Delsarte–Yudin bounds for 66 particles on the sphere S³ with the Gaussian core exp(−5r²)

N = 66 classical particles lie on the unit sphere in ℝ⁴, and r is the chord between two. The energy E sums exp(−5r²) over all 2145 pairs, and E₀ is its minimum.

Bounds are rounded outwards (lower ones down, upper ones up). Gaps come from the printed bounds, and shares of the gap are rounded so that they add up.

With t = x·y = 1 − r²/2, a pair has f(t) = exp(10t − 10). The zonal polynomials of S³ are P₁ = t, P₂ = (4t² − 1)/3, P₃ = 2t³ − t, P₄ = (16t⁴ − 12t² + 1)/5, P₅ = (16t⁵ − 16t³ + 3t)/3, P₆ = (64t⁶ − 80t⁴ + 24t² − 1)/7, … By the addition theorem, each structure factor S_k = 1 + (1/33) Σ_pairs P_k(t) is a sum of squares. For h = Σ c_k P_k,
E = 2178 c₀ − 33 h(1) + Σ_pairs (f − h) + 33 Σ_(k≥1) c_k S_k,
so E₀ ≥ 2178 c₀ − 33 h(1) if h ≤ f and c₁, c₂, … ≥ 0.

Where should h touch f? The uniform moments are ⟨t^j⟩ = 0, 1/4, 0, 1/8, 0, 5/64, 0, 7/128, 0, … If S₁ to S_m vanished, a particle's 65 partners would have Σ t^j = 66⟨t^j⟩ − 1 = −1, 31/2, −1, 29/4, −1, 133/32, −1, 167/64, −1, … up to j = m. Rule m, the Gauss or Radau quadrature for these sums, puts w partners at each root t of a polynomial. As f's derivatives are nonnegative, its Hermite interpolant there is an h ≤ f. Each has c_k ≥ 0, and proves E₀ ≥ 33 Σ w f. The last column is the rule's own 1 + Σ w P_(m+1)(t), which no real configuration can make negative. All entries are calculated from the unrounded t and w.
m | polynomial | t (w) | f(t) | lower bound | S_(m+1)
1 | 65t + 1 | −0.015 (65) | 3.893×10⁻⁵ | 0.08 | −21
2 | (t + 1)(128t − 29) | −1 (12.82), 0.227 (52.18) | 2.061×10⁻⁹, 0.0004375 | 0.7 | −22
3 | 122t² + 6t − 29 | −0.513 (31.89), 0.464 (33.11) | 2.693×10⁻⁷, 0.004681 | 5.1 | −11
4 | (t + 1)(174t² − 46t − 29) | −1 (4.49), −0.297 (35.5), 0.561 (25) | 2.061×10⁻⁹, 2.331×10⁻⁶, 0.01244 | 10.2 | −12
5 | 52t³ + 6t² − 24t − 1 | −0.720 (15.52), −0.041 (31.71), 0.646 (17.78) | 3.403×10⁻⁸, 3.001×10⁻⁵, 0.02890 | 16.98 | −6.5
6 | (t + 1)(368t³ − 78t² − 138t + 13) | −1 (2.01), −0.564 (20.34), 0.092 (28.17), 0.684 (14.47) | 2.061×10⁻⁹, 1.613×10⁻⁷, 0.0001134, 0.04261 | 20.45 | −5.8
7 | 288t⁴ + 80t³ − 186t² − 30t + 13 | −0.827 (7.94), −0.370 (21.46), 0.208 (23.48), 0.711 (12.12) | 1.166×10⁻⁸, 1.125×10⁻⁶, 0.0003622, 0.05559 | 22.521 | −2.2
8 | (t + 1)(1040t⁴ + 64t³ − 624t² − 24t + 39) | −1 (0.87), −0.739 (10.44), −0.287 (20.73), 0.246 (21.47), 0.718 (11.49) | 2.061×10⁻⁹, 2.816×10⁻⁸, 2.571×10⁻⁶, 0.0005334, 0.05947 | 22.929 | 1.2
At m = 9, 176t⁵ + 240t⁴ − 80t³ − 144t² − 3t + 9 has a root outside (−1, 1). Rule 8 has S₁₀ = 8.3, S₁₁ = −1.2, S₁₂ = −2.1, S₁₃ = 0.57, S₁₄ = 1.6.

For an explicit h of degree 5, round the nodes to −0.7, −0.7, 0, 0, 0.6, 0.6 (doubled where h is tangent). Calculated unrounded and shown to 5 decimals (or to one digit where that would give 0), f's divided differences are
order 0: 4×10⁻⁸, 4×10⁻⁸, 0.00005, 0.00005, 0.01832, 0.01832
order 1: 4×10⁻⁷, 0.00006, 0.00045, 0.03045, 0.18316
order 2: 0.00009, 0.00056, 0.04999, 0.25451
order 3: 0.00066, 0.03803, 0.34086
order 4: 0.02874, 0.23295
order 5: 0.15708
h = 4×10⁻⁸ + (4×10⁻⁷)(t + 0.7) + 0.00009(t + 0.7)² + 0.00066(t + 0.7)²t + 0.02874(t + 0.7)²t² + 0.15708(t + 0.7)²t²(t − 0.6)
= 0.00005 + 0.00045t − 0.03108t² − 0.01407t³ + 0.15441t⁴ + 0.15708t⁵
= 0.01158 + 0.0425 P₁ + 0.06355 P₂ + 0.0715 P₃ + 0.04825 P₄ + 0.02945 P₅.
Here f − h = (t + 0.7)²t²(t − 0.6)² f⁽⁶⁾(ξ)/720 ≥ 0, h(1) = 0.26683 and E₀ ≥ 16.4.

Rule 8 violates S₁₁ ≥ 0. Linear programs go further, with h ≤ f proved in interval arithmetic.
degree | k > 8 held at S_k ≈ 0 | nearest shells t (w) with w ≥ 0.01, uncertified | lower bound | next S_k ≤ −0.002 (k ≤ 26) | seconds
11 | 11 | −0.28 (20.52), 0.248 (21.33), 0.718 (11.47) | 22.941 | S₁₂ = −3.2 | 0.09
12 | 11, 12 | −0.192 (14.51), 0.262 (20.16), 0.719 (11.33) | 22.997 | S₁₃ = −2.3 | 0.09
13 | 11, 12, 13 | −0.063 (9.75), 0.279 (18.34), 0.721 (11.2) | 23.040 | S₁₄ = −1.8 | 0.1
14 | 11, 12, 13, 14 | 0.032 (9.44), 0.297 (16.1), 0.721 (11.1) | 23.065 | S₁₅ = −0.39 | 0.1
26 | 11, 12, 13, 14, 15, 18, 21, 22, 23 | 0.052 (9.44), 0.301 (15.51), 0.721 (11.08) | 23.068 | – | 0.1

The best of 1000 numerical descents has, numerically, 35 kinds of site, with t from −0.991 to 0.784. Its verified energy gives 23.068 ≤ E₀ ≤ 23.441. Relative to the upper bound, the gap is 100% at degree 1, 97% at 2, 78% at 3, 56% at 4, 28% at 5, 13% at 6, 3.9% at 7, 2.2% at 8, 2.1% at 11, 1.9% at 12, 1.7% at 13, 1.6% at 14 and 1.6% at 26.

Of the remaining gap of 0.373, Σ (f − h) supplies 45.4% (all shares are uncertified, and from unrounded values). Here the trial's pairs are assigned to the relaxed optimum's nearest shell in t, for the first 7 of 9:
r | partners, relaxed | partners, trial | share of gap
0.746 | 11.1 | 11.58 | 40.1%
1.182 | 15.5 | 14.58 | 5.0%
1.377 | 9.44 | 10.82 | 0.3%
1.612 | 12.0 | 7.82 | under 0.1%
1.657 | 5.43 | 9.09 | under 0.1%
1.809 | 4.87 | 5 | under 0.1%
1.892 | 5.09 | 3.15 | under 0.1%
The S_k supply 54.6%, with 16.4% from those that the next table leaves out. Forbidding P_k at degree 26 adds the last column to the relative gap. A 0 means zero within the solvers' tolerance.
k | c_k | relaxed S_k | trial S_k | share of gap | loss
1 | 0.0696 | 0 | 1.8×10⁻⁶ | under 0.1% | 98%
2 | 0.118 | 0 | 0.00047 | 0.5% | 97%
6 | 0.0555 | 0 | 0.012 | 6.0% | 24%
7 | 0.0243 | 0 | 0.028 | 6.1% | 9.3%
8 | 0.00643 | 0 | 0.15 | 8.5% | 0.88%
9 | 0 | 2.5 | 3.5 | 0% | 0
10 | 0 | 5.1 | 2.8 | 0% | 0
11 | 0.00168 | 0 | 0.61 | 9.1% | 0.24%
12 | 0.00246 | 0 | 0.37 | 8.0% | 0.39%

No slack term can exceed the gap, so a ground state has S₁ ≤ 0.373/(33c₁) ≤ 0.17, or |Σx| ≤ 3.4.